A one-dimensional complex A₂BC with contact forces

The real line holds two bosons A of mass 3 and charge −1, one particle B of mass 1 and charge −1 and one particle C of mass 9 and charge 4. H = Σpᵢ²/2mᵢ + Σgᵢⱼδ(xᵢ − xⱼ) over six pairs (ħ = 1), with the charges' products g(AA) = 1, g(AB) = 1, g(AC) = −4 and g(BC) = −4. Is A₂BC stable, and where is the bottom E of its spectrum?

Decimal bounds, including those on the margin of stability, are rounded outwards (lower ones down, upper ones up). Percentages come from the printed bounds.

A pair of reduced mass μ has the cusp exp(−κ|x|), with κ = −μg: κ(AA) = −1 × 3/2 = −3/2, κ(AB) = −1 × 3/4 = −3/4, κ(AC) = 4 × 9/4 = 9 and κ(BC) = 4 × 9/10 = 18/5. So AC is bound at −½ × 9 × 4 = −18 and BC is bound at −½ × 18/5 × 4 = −36/5.

Hall–Post: the internal kinetic energy is the sum of the pairs' relative ones with weights (mᵢ + mⱼ)/16, and each weight divides that pair's energy. Dropping the AA and AB repulsion leaves E ≥ −2 × 18/(3/4) − (36/5)/(5/8) = −1488/25 = −59.5200.

Barta: E is at least the least Hψ/ψ of any positive ψ. The product ψ of the six cusps cancels every δ, and decays in each gap at the rate a = Σκ of the pairs spanning it. With vᵢ = −∂ᵢ ln ψ/mᵢ, the six orderings up to reflection have
ordering | a | v | Hψ/ψ = −Σ½mv² | probability
AABC | 27/4, 33/2, 108/5 | −9/4, −13/4, −51/10, 12/5 | −243/32 − 507/32 − 2601/200 − 648/25 = −4989/80 | 0.0253
AACB | 27/4, 33/2, 21/10 | −9/4, −13/4, 8/5, 21/10 | −243/32 − 507/32 − 288/25 − 441/200 = −2973/80 | 0.2604
ABAC | 27/4, 207/20, 108/5 | −9/4, −18/5, −15/4, 12/5 | −243/32 − 162/25 − 675/32 − 648/25 = −4887/80 | 0.0404
ABCA | 27/4, 207/20, 27/4 | −9/4, −18/5, 2/5, 9/4 | −243/32 − 162/25 − 18/25 − 243/32 = −1791/80 | 0.1291
ACAB | 27/4, 207/20, 21/10 | −9/4, −2/5, 11/4, 21/10 | −243/32 − 18/25 − 363/32 − 441/200 = −1749/80 | 0.4151
BAAC | 21/10, 207/20, 108/5 | −21/10, −11/4, −15/4, 12/5 | −441/200 − 363/32 − 675/32 − 648/25 = −969/16 | 0.1297
The least value, in AABC, proves E ≥ −4989/80 = −62.3625. The probabilities go as 1/Πa, and averaging with their unrounded values gives E ≤ −284439/8480 ≤ −33.5423.

The v need not be a gradient. Squaring ∂ᵢ + mᵢvᵢ proves E ≥ −max Σ½mv² whenever the separation speeds of two neighbours, before and after their exchange, add up to at least −2g: −2 for AA, −2 for AB, 8 for AC and 8 for BC. The optimum rounds to this, with v reversed and negated in mirror images.
ordering | v | Σ½mv²
AABC | −1.35, −2.35, −4.68, 1.75 | 35.74995
AACB | −2.15, −3.15, 1.44, 3.01 | 35.67875
ABAC | −1.59, −3.16, −2.83, 1.83 | 35.86835
ABCA | −2.59, −3.87, 0.13, 3.47 | 35.688
ACAB | −3.38, −0.21, 3.2, 2.48 | 35.77025
BAAC | −1.56, −1.99, −2.99, 1.84 | 35.8023
In ACAB, for instance, AC has 3.17 + 4.83 = 8 with CAAB, CA has 3.41 + 4.59 = 8 with AACB and AB has −0.72 − 1.28 = −2 with ACBA. Hence E ≥ −35.86835.

For an upper bound, let the rate in a gap depend freely on the two groups that it separates: a = 8 for A–ABC, 2.4 for B–A₂C, 19.6 for C–A₂B, 16.4 for A₂–BC and 11 for AB–AC.
ordering | probability | v | Σ½mv² | contacts Σga
AABC | 0.0318 | −8/3, −2.8, −3.2, 98/45 | 48.89 | 8 + 16.4 − 78.4 = −54
AACB | 0.2596 | −8/3, −2.8, 14/9, 2.4 | 36.20 | 8 − 65.6 − 9.6 = −67.2
ABAC | 0.0474 | −8/3, −3, −43/15, 98/45 | 48.84 | 8 + 11 − 78.4 = −59.4
ABCA | 0.1161 | −8/3, −3, 1/3, 8/3 | 26.33 | 8 − 44 − 32 = −68
ACAB | 0.3871 | −8/3, −1/3, 43/15, 2.4 | 26.37 | −32 − 44 + 2.4 = −73.6
BAAC | 0.1580 | −2.4, −43/15, −43/15, 98/45 | 48.88 | 2.4 + 11 − 78.4 = −65
The unrounded entries give E ≤ −34.3789, and sums of 3, 8 and 24 such functions, with identical particles told apart and then symmetrized, give −34.6392, −34.8062 and −34.8669 (1.5 s).

Against E ≤ −34.8669, relative gaps are 71% for Hall–Post, 79% for Barta and 2.5% for the unrounded v, whose bound is −35.7508 (20 ms). Dropping the AA repulsion lowers that to −39.649. Dropping the AB repulsion lowers that to −39.937. Uncertified, the optimum's multipliers (and the trial state) give probability 0.329 (0.368) to ACAB, 0.249 (0.253) to AACB and 0.203 (0.177) to BAAC, the trial state's three likeliest orderings, while ⟨δ⟩ is 3.33 (3.86) for AA, 1.66 (1.79) for AB, 8.41 (8.34) for AC and 2.72 (2.60) for BC.

The same bound on the fragments gives thresholds of at least −32.5748 for B + A₂C, at least −23.0216 for A + ABC, −18 for AB + AC, −36/5 for A₂ + BC and 0 for C + A₂B. So A₂BC is stable, by at least 2.2921, or about 6.6% of |E|.